Two-electron density-matrix bounds for SnS₂, (12e, 10o)

The model geometry is linear, with these bond lengths in Å: each Sn–S 2.20. H is the Coulomb Hamiltonian of 12 electrons in the 10 natural orbitals of a ¹Ag CASSCF/def2-SVP (core potential on Sn) solution, with 21 inner orbitals (7 ag, 1 b₁g, 2 b₂g, 2 b₃g, 5 b₁u, 2 b₂u, 2 b₃u) kept full. This finite model is defined by its integrals in double precision, and its lower bounds say nothing about the continuum.

Orbitals (D2h labels; main atomic weights; outer means beyond the valence shells):
1 (b₂u), 2 (b₃u): π(Sn–S); S 3p 69%, Sn 5p 30%
3 (ag): σ(Sn–S); Sn 5s 49%, S 3p 42%
4 (b₂g), 5 (b₃g): nonbonding π; S 3p 99%
6 (b₁u): σ(Sn–S); S 3p 77%, Sn 5p 18%
7 (ag): σ*(Sn–S); S 3p 56%, Sn 5s 37%
8 (b₂u), 9 (b₃u): π*(Sn–S); Sn 5p 67%, S 3p 30%
10 (b₁u): partly outer Sn pσ

The determinant Φ with occupations |2222220000⟩ lies at −1008.1734 hartree. E is H's lowest singlet eigenvalue, in millihartree (mEh) from there, and −E will be called the correlation energy. How closely does each positivity condition bound E, and what does it forbid?

Energy bounds are rounded outwards (lower ones down, upper ones up). The gaps and percentages that follow come from the printed numbers, and are rounded down where marked ≥.

⟨H⟩ is linear in the one- and two-electron density matrices (the moments), so its minimum under conditions that every state obeys is a lower bound, here certified in interval arithmetic. The minimizing moments are called the optimum. With annihilators a, occupations n = a†a and their total N, ⟨B†B⟩ ≥ 0 for any linear combination B of monomials aa (D), a†a† (Q) or a†a (G). For aaa (T1) or a†aa (T2), the three-electron terms cancel in ⟨B†B + BB†⟩ ≥ 0. The moments are spin-invariant, and obey the sum rules ⟨X(N − 12)⟩ = ⟨XS_z⟩ = 0 for X = 1 or a†a. So the 12 electrons form 21 singlet and 45 triplet pairs, and the 8 holes 10 and 18. The 419 distinct moments fill blocks of these sizes.
operators | Ag | B₁g | B₂g | B₃g | Au | B₁u | B₂u | B₃u
D, Q, spin 0 | 14 | 5 | 6 | 6 | 4 | 8 | 6 | 6
D, Q, spin 1 | 4 | 5 | 6 | 6 | 4 | 8 | 6 | 6
G, spin 0 | 18 | 10 | 12 | 12 | 8 | 16 | 12 | 12
G, spin 1 | 18 | 10 | 12 | 12 | 8 | 16 | 12 | 12
T1, spin 1/2 | 46 | 36 | 41 | 41 | 36 | 46 | 42 | 42
T1, spin 3/2 | 14 | 18 | 16 | 16 | 18 | 14 | 12 | 12
T2, spin 1/2 | 140 | 108 | 124 | 124 | 108 | 140 | 128 | 128
T2, spin 3/2 | 60 | 54 | 57 | 57 | 54 | 60 | 54 | 54

H couples Φ by V = 105 mEh to a function with occupations |2222111100⟩ that lies Δ = 675 above it, so those two alone reach about Δ/2 − √(V² + Δ²/4) = −16. Full CI (1,844 ¹Ag functions) gives a state Ψ with the leading weights |2222220000⟩ 0.896, |2222111100⟩ 0.013, |2221211010⟩ 0.013, |2221120110⟩ 0.0097, |2222202000⟩ 0.0081, |1212221100⟩ 0.0054 and occupations 1.973, 1.973, 1.970, 1.962, 1.962, 1.939, 0.074, 0.066, 0.066, 0.016. Ψ proves E ≤ −96.827 and is numerically exact, so a lower bound's gap to that is its own slack. Among cheaper upper bounds, CISD (55 functions) gives −83.9, CISDT (243 functions) gives −91.5 and CISDTQ (745 functions) gives −96.01.

In the ladder, Pauli caps each spin orbital at one electron. An eigenvalue is the least value of a condition's mean square over B with coefficients of norm 1, and the last column has those below −10⁻⁵ of the next two conditions, at each optimum.
conditions | E ≥ | gap | gap over −E | seconds | eigenvalues
D | −9184 | 9087.173 | 9385% | 0.06 | Q −5.0, G −30
D+Pauli | −8252 | 8155.173 | 8422% | 0.05 | Q −1.0, G −10
DQ | −1076 | 979.173 | 1011% | 0.07 | G −2.6, T1 −0.49
DG | −132.3 | 35.473 | 37% | 0.1 | Q −0.087, T1 −0.081
DQG | −113.52 | 16.693 | 17% | 0.1 | T1 −0.0086, T2 −0.017
DQG+T1 | −108.12 | 11.293 | 12% | 0.3 | T2 −0.014
DQG+T2 | −97.949 | 1.122 | 1.2% | 2.2 | T1 −0.00002
DQG+T1+T2 | −97.949 | 1.122 | 1.2% | 2.6 | –

D alone lets orbital 6 [σ(Sn–S)] hold 5.52 electrons, and Pauli closes 10% of the D gap.

The D+Pauli optimum violates Q, for example on orbitals 4, 5 [nonbonding π]. For B = a†₄↑a†₅↑, B†B = (1−n₄↑)(1−n₅↑) = 1 − n₄↑ − n₅↑ + n₄↑n₅↑ has the mean 0.003 in Ψ, but −1.000 in that optimum. In all, Q closes 88% of the D+Pauli gap. Imposing this inequality alone gains next to nothing. All of Q on these 2 orbitals gains next to nothing.

The DQ optimum violates G, for example on orbitals 2 [π(Sn–S)], 5 [nonbonding π] and 9 [π*(Sn–S)]. Take B₁ = a†₅↑a₉↓ and B₂ = a†₅↑a₂↓.
rounded mean of | Ψ | DQ
B₁†B₁ = (1−n₅↑)n₉↓ = n₉↓ − n₅↑n₉↓ | 0.004 | 0.156
B₂†B₂ = n₂↓(1−n₅↑) = n₂↓ − n₂↓n₅↑ | 0.019 | 0.062
B₁†B₂ = (1 − n₅↑)a†₉↓a₂↓ | 0.003 | −0.349
In the last column the cross term's size exceeds the Cauchy–Schwarz limit √(0.156×0.062) = 0.098. For B = B₁ + B₂, ⟨B†B⟩ = 0.156 + 0.062 − 2×0.349 = −0.480, against 0.029 in Ψ. In all, G closes 98% of the DQ gap. Imposing this 2×2 block alone gains next to nothing. All of G on these 3 orbitals gains next to nothing.

The DG optimum violates Q, for example on orbitals 1 [π(Sn–S)], 5 [nonbonding π] and 8 [π*(Sn–S)]. Take B₁ = a†₈↑a†₈↓, B₂ = a†₁↑a†₁↓ and B₃ = a†₅↑a†₅↓.
rounded mean of | Ψ | DG
B₁†B₁ = (1−n₈↑)(1−n₈↓) = 1 − n₈↑ − n₈↓ + n₈↑n₈↓ | 0.946 | 0.934
B₂†B₂ = (1−n₁↑)(1−n₁↓) = 1 − n₁↑ − n₁↓ + n₁↑n₁↓ | 0.005 | 0.013
B₃†B₃ = (1−n₅↑)(1−n₅↓) = 1 − n₅↑ − n₅↓ + n₅↑n₅↓ | 0.005 | 0.010
B₁†B₂ = a₈↓a₈↑a†₁↑a†₁↓ = a†₁↑a†₁↓a₈↓a₈↑ | −0.062 | −0.114
B₁†B₃ = a₈↓a₈↑a†₅↑a†₅↓ = a†₅↑a†₅↓a₈↓a₈↑ | −0.062 | −0.112
B₂†B₃ = a₁↓a₁↑a†₅↑a†₅↓ = a†₅↑a†₅↓a₁↓a₁↑ | 0.004 | −0.018
For B = B₁ + 3B₂ + 3B₃, the last column gives ⟨B†B⟩ = 0.934 + 9×0.013 + 9×0.010 − 6×0.114 − 6×0.112 − 18×0.018 = −0.539, against 0.364 in Ψ. In all, Q closes 53% of the DG gap. Imposing this 3×3 block alone gives E ≥ −131.9, or 2.1% of the gain from Q. All of Q on these 3 orbitals gives E ≥ −131.2, or 5.9% of that gain.

The DQG optimum violates T1, for example on orbitals 6 [σ(Sn–S)], 7 [σ*(Sn–S)] and 10 [partly outer Sn pσ]. For B = a₁₀↑a₇↑a₆↑ (braces are anticommutators), {B†, B} = n₆↑n₇↑n₁₀↑ + (1−n₆↑)(1−n₇↑)(1−n₁₀↑) = 1 − n₆↑ − n₇↑ − n₁₀↑ + n₆↑n₇↑ + n₆↑n₁₀↑ + n₇↑n₁₀↑ has the rounded mean 0.000 in Ψ, but −0.005 in that optimum. In all, T1 closes 32% of the DQG gap. Imposing this inequality alone gives E ≥ −112.98, or 10% of the gain from T1. All of T1 on these 3 orbitals gives E ≥ −112.98, or 10% of that gain.

The DQG optimum violates T2, for example on orbitals 5 [nonbonding π], 6 [σ(Sn–S)], 7 [σ*(Sn–S)], 8 [π*(Sn–S)] and 10 [partly outer Sn pσ]. Take B₁ = a†₅↑a₁₀↑a₇↑ and B₂ = a†₈↑a₁₀↑a₆↑.
rounded mean of | Ψ | DQG
{B₁†, B₁} = (1−n₅↑)n₇↑n₁₀↑ + n₅↑(1−n₇↑)(1−n₁₀↑) = n₅↑ − n₅↑n₇↑ − n₅↑n₁₀↑ + n₇↑n₁₀↑ | 0.9416 | 0.9259
{B₂†, B₂} = n₆↑(1−n₈↑)n₁₀↑ + (1−n₆↑)n₈↑(1−n₁₀↑) | 0.0066 | 0.0005
{B₁†, B₂} = [n₁₀↑ + (1−n₁₀↑)]a†₇↑a†₈↑a₆↑a₅↑ = a†₇↑a†₈↑a₆↑a₅↑ | 0.0547 | 0.0573
In the last column the cross term's size exceeds the Cauchy–Schwarz limit √(0.9259×0.0005) = 0.0215. For B = B₁ − 11B₂, ⟨B†B + BB†⟩ = 0.9259 + 121×0.0005 − 22×0.0573 = −0.2742, against 0.5368 in Ψ. In all, T2 closes 93% of the DQG gap. Imposing this 2×2 block alone gives E ≥ −113.42, or 0.6% of the gain from T2. All of T2 on these 5 orbitals gives E ≥ −112.91, or 3.9% of that gain.

The DQG+T1 optimum violates T2, for example on orbitals 1, 2 [π(Sn–S)] and 8 [π*(Sn–S)]. Take B₁ = a†₂↓a₈↑a₂↑ and B₂ = a†₁↓a₈↑a₁↑.
rounded mean of | Ψ | DQG+T1
{B₁†, B₁} = n₂↑(1−n₂↓)n₈↑ + (1−n₂↑)n₂↓(1−n₈↑) = n₂↓ − n₂↑n₂↓ + n₂↑n₈↑ − n₂↓n₈↑ | 0.0095 | 0.0094
{B₂†, B₂} = n₁↑(1−n₁↓)n₈↑ + (1−n₁↑)n₁↓(1−n₈↑) | 0.0024 | 0.0014
{B₁†, B₂} = [n₈↑ + (1−n₈↑)]a†₁↓a†₂↑a₂↓a₁↑ = a†₁↓a†₂↑a₂↓a₁↑ | −0.0012 | −0.0054
In the last column the cross term's size exceeds the Cauchy–Schwarz limit √(0.0094×0.0014) = 0.0036. For B = B₁ + 2B₂, ⟨B†B + BB†⟩ = 0.0094 + 4×0.0014 − 4×0.0054 = −0.0066, against 0.0143 in Ψ. In all, T2 closes 90% of the DQG+T1 gap. Imposing this 2×2 block alone gives E ≥ −108.10, or 0.2% of the gain from T2. All of T2 on these 3 orbitals gives E ≥ −108.07, or 0.5% of that gain.

The optima's moments, here and above, are uncertified. In this selection, n with no arrow counts both spins, and S is an orbital's spin.
rounded mean of | Ψ | DQG+T1+T2 | DQG+T1 | DQG | DQ
n₁, n₂ | 1.973 | 1.972 | 1.961 | 1.962 | 1.468
n₃ | 1.970 | 1.968 | 1.965 | 1.957 | 1.407
n₄, n₅ | 1.962 | 1.960 | 1.949 | 1.950 | 1.077
n₆ | 1.939 | 1.937 | 1.937 | 1.935 | 1.023
n₇ | 0.074 | 0.077 | 0.098 | 0.103 | 1.146
n₈, n₉ | 0.066 | 0.068 | 0.079 | 0.078 | 1.379
n₁₀ | 0.016 | 0.017 | 0.021 | 0.026 | 0.576
a†₇↑a†₇↓a₆↓a₆↑ | −0.090 | −0.092 | −0.103 | −0.114 | −0.429
a†₉↑a†₉↓a₄↓a₄↑ | −0.062 | −0.063 | −0.080 | −0.081 | −0.150
a†₈↑a†₈↓a₁↓a₁↑ | −0.062 | −0.063 | −0.078 | −0.078 | 0.047
S₆·S₇ | −0.020 | −0.019 | −0.019 | −0.017 | −0.103
S₄·S₉ | −0.019 | −0.020 | −0.017 | −0.018 | 0.037

So −97.949 ≤ E ≤ −96.827. CISD provably holds at least 83.9/113.52 ≥ 73.9% of the correlation energy by DQG, and 83.9/97.949 ≥ 85.6% by DQG+T1+T2.